14 s and d bosons between the U(5) and SU(3) limits: the lowest L = 0 level

In the interacting boson model of a nucleus, 14 bosons occupy one s and five d states. With n_d the number of d bosons, d̃_m = (−1)^m d_(−m) and T_k = [d† × d̃] coupled to rank k,
H = 50 n_d − Q·Q + n_d², Q = d†s + s†d̃ − (√7/2) T₂,
in units of the quadrupole strength. Bound E, the lowest energy with angular momentum L = 0.

After allowing for any numerical error, bounds are rounded outwards (lower ones down, upper ones up), and gaps come from the printed numbers. In the pair matrices, diagonal elements are rounded down, and the others away from zero.

Q is a generator of SU(3), and Q·Q = C/2 − 3L(L + 1)/8, with the Casimir C = λ² + μ² + λμ + 3λ + 3μ. So at L = 0, H = f − 0.5 C, with f = 50 n_d + n_d², and E is at least the sum of the parts' minima. This L allows the d-boson seniorities τ = 0, 3, 6, 9, 12 with n_d = τ, τ + 2, …, and f is least at n_d = 0, τ = 0. With C ≤ 28·31 (at λ = 28, μ = 0), E ≥ 0 − 434 ≥ −434.00.

H is also a sum over 91 pairs, once one-body terms are shared among 13 partners. On the pair states (s², d²) of spin 0, (sd, d²) of spin 2 and d² of spin 4, the pair Hamiltonian, rounded so that its lowest eigenvalues can only fall, is [−0.7693, −4.4722; −4.4722, 5.923], [1.3269, 3.7417; 3.7417, 10.173] and 8.423, with lowest eigenvalues ≥ −3.0087, −0.0435 and 8.423. So E ≥ 91·(−3.0087) ≥ −273.80. Fixing ⟨L·L⟩ = 0 gives −159.61. That optimum is no state, since its unrounded moments give ⟨|d†s − s†d̃|²⟩ ≈ −97 and ⟨T₃·T₃⟩ ≈ −8.2.

Squares of one-body operators can't be negative, so they can be subtracted from H first, as can any multiple of L·L, which vanishes in this sector. The best choice, rounded, is O₁†·O₁ + 1.0287 L·L, with O₁ = −0.471 d†s + 1.027 s†d̃ + 0.508 (√7/2) T₂. The pair matrices become [−0.9399, −2.3089; −2.3089, 16.1829], [−0.6257, 3.2133; 3.2133, 15.3575] and −1.246, with lowest eigenvalues ≥ −1.2458, −1.2476 and −1.246. So E ≥ 91·(−1.2476) ≥ −113.54. Unrounded, the bound is −113.40. Reoptimized, it falls to −131.88 without the squares of rank 2, while any other one kind can be left out to these digits.

The lowest L = 0 states of the three symmetry limits, and diagonalization (588 states), give upper bounds. The relaxations' moments are uncertified.
source | bound on E | ⟨n_d⟩ | ⟨n_d²⟩ | ⟨Q·Q⟩
U(5) vibrator | ≤ −69.99 | 0 | 0 | 70.00
O(6) γ-soft rotor | ≤ 56.54 | 6.07 | 40.73 | 287.53
SU(3) rotor | ≤ 99.51 | 8.99 | 84.12 | 434.00
diagonalization | ≤ −109.67 | 1.79 | 6.30 | 205.28
with squares (30 ms) | ≥ −113.40 | 1.98 | 7.63 | 220.16
pairs and L·L (20 ms) | ≥ −159.61 | 1.37 | 19.21 | 247.43
So −113.40 ≤ E ≤ −109.67, with the lower bound from the unrounded squares, which aren't printed. Relative to the quadrupole energy 205.28, the gaps are 158% for the separate Casimirs, 24% for pairs with ⟨L·L⟩ fixed and 1.8% with squares.

Two lower bounds and the upper bound, for even L up to 8:
L | Casimirs | with squares | E ≤
0 | −434.00 | −113.40 | −109.67
2 | −380.75 | −107.21 | −94.34
4 | −322.50 | −92.61 | −70.06
6 | −259.25 | −69.44 | −37.55
8 | −191.00 | −37.62 | 2.55
E(2) − E(0) lies between 2.46 and 19.06, and the ratio [E(4) − E(0)]/[E(2) − E(0)] between 1.09 and 16.11.